TM gap above band 1 of a centred rectangular photonic crystal of square rods, with plane group c2mm

Light in the plane of an infinite crystal obeys −∇²E = (2πν)² εE, for the field perpendicular to the plane, where ν is 1 over the vacuum wavelength. The cell is spanned by perpendicular vectors of lengths 1 and 1.5, with the extra translation (1/2, 1/2). With centres in fractional coordinates, ε = 12 in a square of side 0.42 (parallel to the axes) centred at (0, 0); and ε = 1 elsewhere. Bound max ν₁(k) and min ν₂(k) over the Brillouin zone.

Bounds, including that on |k|, are rounded outwards (lower ones down, upper ones up). So are the percentages that bound gap/midgap, which come from the printed bounds on ν.

Wave vectors are listed in the reciprocal basis, so exp(2πi G·r) is periodic for integers G = (h, j) with h + j even, and |G|² = h² + (4/9)j². The squares fill f = 2×0.42²/1.5 ≈ 0.2352 of the cell. So ε has mean 3.587 and Fourier coefficients 11 × f F S, where F is the product of sin x/x at x = π × side × each Cartesian component of G, and S is the mean of exp(−2πi G·r) over the centres. These are the first few, with each entry calculated from unrounded values:

G | G² | F | S | coefficient
(1, 1) | 13/9 | 0.643 | 1 | 1.664
(0, 2) | 16/9 | 0.558 | 1 | 1.445
(2, 0) | 4 | 0.183 | 1 | 0.472
(1, 3) | 5 | 0.134 | 1 | 0.347
(2, 2) | 52/9 | 0.102 | 1 | 0.264
(0, 4) | 64/9 | −0.105 | 1 | −0.271
(3, 1) | 85/9 | −0.161 | 1 | −0.417

Write [g] for a function's matrix in the kept plane waves. Ritz's method, with [ε], gives upper bounds. By Cauchy–Schwarz, multiplication by a positive g is at least the operator that is [1/g]⁻¹ on those waves and 0 on the rest. Apply that to g = c − ε, with a constant c > 12. The omitted waves then decouple and see ε = c. So replacing [ε] by c − [1/g]⁻¹ gives lower bounds, so long as each omitted wave has |k + G|² ≥ cν².

For example, at k = (1/2, 1/2) keep the two waves with |k + G|² = 13/36, the next having 1.25. The better standing wave puts 0.2352 + 0.1512 of its square in the squares, so ν₁² ≤ (13/36)/(0.3864×12 + 0.6136×1), or ν₁ ≤ 0.263. For ν = 0.227, c ≈ 24.26, and the replacement's larger eigenvalue is c − 1/(0.3864×0.081566 + 0.6136×0.042992) ≈ 6.988, at most |k|²/ν² ≈ 7.008. So ν₁ ≥ 0.227 there.

Symmetry and time reversal leave 1/4 of the zone, a quadrilateral with corners Γ = (0, 0), (0, 1), (13/18, 0) and (5/18, 1). There |k| ≤ 0.723, so c = (least omitted |G| − 0.723)²/0.53², rounded down, serves up to ν = 0.53. Where a coarse search puts the edges:

waves | next G² | c | ν₁ at (5/24, 1) | ν₂ at (1/2, 1/2) | time
17 | 64/9 | 13.4 | [0.240, 0.264] | [0.325, 0.391] | 5 ms
43 | 20 | 50 | [0.2616, 0.2634] | [0.3813, 0.3865] | 8 ms
133 | 541/9 | 175 | [0.26301, 0.26329] | [0.38516, 0.38589] | 30 ms
347 | 149 | 469 | [0.263210, 0.263271] | [0.38564, 0.38581] | 0.3 s

With 347 waves, the symmetry points and corners have:

k | vacuum ν² | ν₁ | ν₂
Γ | 0, 13/9 (×4) | [0.000, 0.001] | [0.496, 0.497]
(1/2, 1/2) | 13/36 (×2) | [0.241, 0.242] | [0.385, 0.386]
(0, 1) | 4/9 (×2) | [0.260, 0.261] | [0.401, 0.402]
(13/18, 0) | 0.52 (×3) | [0.262, 0.263] | [0.423, 0.424]

The quadratic form is convex in k. So on a triangle, the top Ritz value in the centre's lowest state is greatest at a corner, and bounds ν₁ from above. Five triangles give ν₁ ≤ 0.3195:

corners | its ν there
Γ, (0, 1), (5/18, 1) | 0.1233, 0.2980, 0.3195
Γ, (13/36, 0), (1/2, 1/2) | 0.0518, 0.1805, 0.2936
Γ, (1/2, 1/2), (5/36, 1/2) | 0.0514, 0.2938, 0.1806
(5/36, 1/2), (1/2, 1/2), (5/18, 1) | 0.2119, 0.2542, 0.2912
(13/36, 0), (13/18, 0), (1/2, 1/2) | 0.2106, 0.2898, 0.2549

For ν₂, take the lower-bound form, replace it by its tangent in k at the centre, and add a large penalty, of rank one, on its own lowest state there. The least eigenvalue is then at most ν₂², and concave in k, so it's least at a corner. Five triangles give ν₂ ≥ 0.3434:

corners | its ν there
Γ, (0, 1), (5/18, 1) | 0.4653, 0.3614, 0.3718
Γ, (13/36, 0), (1/4, 1/4) | 0.4905, 0.4320, 0.4405
Γ, (1/2, 1/2), (5/18, 1) | 0.4687, 0.3434, 0.3591
(1/4, 1/4), (13/36, 0), (1/2, 1/2) | 0.4391, 0.4320, 0.3486
(13/36, 0), (13/18, 0), (1/2, 1/2) | 0.4174, 0.4058, 0.3577

Now bisect the worst cell repeatedly, each half keeping its parent's bound if that is better.

triangles | max ν₁ ≤ | min ν₂ ≥ | gap/midgap ≥ | time
2 + 2 | 0.3313 | 0.3221 | not proved | 0.1 s
5 + 5 | 0.3195 | 0.3434 | 7.2% | 0.5 s
20 + 20 | 0.2757 | 0.3772 | 31.0% | 2.1 s
80 + 80 | 0.2635 | 0.3856 | 37.6% | 7.5 s
240 + 80 | 0.2634 | 0.3856 | 37.6% | 10 s

So 0.2634 < ν < 0.3856 has no TM mode. Conversely ν₁ ≥ 0.2633 at (15/64, 1) and ν₂ ≤ 0.38581 at (1/2, 1/2), which encloses both edges and limits the ratio to 37.8%. Before rounding, the cutoff's uncertainty in those two levels makes up nearly all of the enclosures' combined width. Those two Ritz states hold 96% and 74% of their electric energy where ε = 12.

TE modes fill this gap: band 1 runs from 0 at Γ to above 0.444 at (13/18, 0).

With 149 waves and other sizes:

side | max ν₁ | min ν₂
0.36 | [0.284, 0.286] | [0.438, 0.440]
0.4 | [0.269, 0.271] | [0.401, 0.403]
0.44 | [0.257, 0.259] | [0.368, 0.370]
0.48 | [0.247, 0.249] | [0.339, 0.341]

Raising ε anywhere lowers every frequency, so 0.286 < ν < 0.339 stays free of TM modes even if each side errs independently by up to 0.06.